Rydberg blockade on a 10-site patch of the maple-leaf lattice, at detuning Δ = 6

10 atoms sit on a triangular grid of spacing 1 (dots are empty):
 .   .   1   2   3
   4   5   6   7
 8   9   .  10   .
A radius of 1.9 blockades 24 pairs: 1–2, 1–4, 1–5, 1–6, 1–7, 2–3, 2–5, 2–6, 2–7, 2–10, 3–6, 3–7, 4–5, 4–8, 4–9, 5–6, 5–8, 5–9, 5–10, 6–7, 6–9, 6–10, 7–10, 8–9. No such pair may be doubly excited. In units of half the Rabi frequency, H = −Σ σˣᵢ − Δk on the allowed configurations, where k counts excited atoms and Δ = 6. Bound the lowest energy E₀.

Bounds, including those on Hψ/ψ, ⟨k⟩ and the cliques' levels, are rounded outwards (lower ones down, upper ones up). Widths come from the printed bounds.

Keeping the blockade only inside the cliques {1}, {2,6,7,10}, {3}, {4,5,8,9} enlarges the space, which can only lower the energy. Each clique is then a superatom whose drive grows as √size, with lowest level −(6 + √(36 + 4×4))/2 > −6.606 and −(6 + √(36 + 4×1))/2 > −6.163, so E₀ ≥ −2×6.606 − 2×6.163 = −25.538.

Off-diagonal elements are ≤ 0, so E₀ ≥ min Hψ/ψ for any ψ > 0 (Barta). The N(k) configurations with k excitations leave at most F(k) atoms free to be excited. Take ψ = 2.5ᵏ. Then Hψ/ψ (last column) is lowest for an excited set that leaves the most free:
k | N | such a set | its free atoms | F | −k/2.5 − 6k − 2.5F ≥
0 | 1 | {} | {1…10} | 10 | −25
1 | 10 | {3} | {1,4,5,8,9,10} | 6 | −21.4
2 | 21 | {3,10} | {1,4,8,9} | 4 | −22.8
3 | 8 | {1,3,10} | {8,9} | 2 | −24.2
4 | 2 | {1,3,8,10} | {} | 0 | −25.6
So this ψ gives E₀ ≥ −25.60. From above, ψ = 6.7ᵏ weights the rows by N×44.89ᵏ, mostly k = 3 (8.1%) and k = 4 (91.4%). The unrounded weights give ⟨k⟩ ≥ 3.9089, so E₀ ≤ −(6 + 2/6.7)⟨k⟩ ≤ −24.62.

Now let ψ be any function of k. Barta gives E₀ ≥ −25.27 if every ratio r(k) = ψ(k+1)/ψ(k) has F(k)r(k) ≤ 25.27 − 6k − k/r(k−1). Rounding each down:
  r(0) = 25.27/10 → 2.527
  r(1) = (25.27 − 6 − 1/2.527)/6 → 3.145
  r(2) = (25.27 − 12 − 2/3.145)/4 → 3.158
  r(3) = (25.27 − 18 − 3/3.158)/2 → 3.16
and finally 25.27 − 24 − 4/3.16 ≈ 0.0042 ≥ 0. This is a tridiagonal eigenproblem with squared off-diagonals (k+1)F(k) = 10, 12, 12, 8. Rayleigh's upper bound replaces F(k) by its mean (k+1)N(k+1)/N(k), giving 10, 2²×21/10 ≈ 8.40, 3²×8/21 ≈ 3.43, 4²×2/8 ≈ 4.00.

Or each excited atom brings its own factor:
atoms | neighbours | factor | true occupation ≈
3 | 3: {2,6,7} | 5.91 | 0.97
8 | 8: {4,5,9} | 3.16 | 0.48
4 | 4: {1,5,8,9} | 0.19 | <0.0001
9 | 9: {4,5,6,8} | 3.16 | 0.48
10 | 10: {2,5,6,7} | 5.91 | 0.97
1 | 1: {2,4,5,6,7} | 5.91 | 0.97
7 | 7: {1,2,3,6,10} | 0.16 | <0.0001
2 | 2: {1,3,5,6,7,10} | 0.13 | <0.0001
5 | 5: {1,2,4,6,8,9,10} | 0.16 | <0.0001
6 | 6: {1,2,3,5,7,9,10} | 0.13 | <0.0001
Of the 42 configurations, none is worse than the first of these three:
  {4,6} excited, none free: −12 − 1/0.19 − 1/0.13 ≥ −24.956
  {2,4} excited, none free: −12 − 1/0.13 − 1/0.19 ≥ −24.956
  {1,3,10} excited, {8,9} free: −18 − 3/5.91 − 2×3.16 ≥ −24.828
So E₀ ≥ −24.956, against −25.60 with one factor.

Barta's and Rayleigh's bounds, each optimized separately, with parameters counted after symmetry and widths relative to the 0.803655 that driving provably gains below −24:
  ψ(k), from the two tridiagonal eigenvalues (4 parameters): [−25.2666, −24.6300], 79%
  a factor per excited atom (10 parameters): [−24.8240, −24.8036], 2.5%
  × a function of k (13 parameters): [−24.80438, −24.80365], 0.091%
  × a factor per free atom (21 parameters): [−24.803673, −24.803655], 0.0022%
  × pair factors at distance 2 in the blockade graph (34 parameters): [−24.803658, −24.803655], <0.001%
  eigenvector (all 42 configurations): [−24.803656, −24.803655]

Eigenvectors also give E₀ ≥ −23.8361 at Δ = 5.75 and −25.7736 at 6.25. By concavity in Δ, the ground state's ⟨k⟩ lies between 4(24.803655 − 23.8361) = 3.87022 and 4(25.7736 − 24.803655) = 3.87978. So a measurement finds one of the 2 maximum independent sets with probability ≥ ⟨k⟩ − 3 ≥ 0.87022 (numerically 0.88).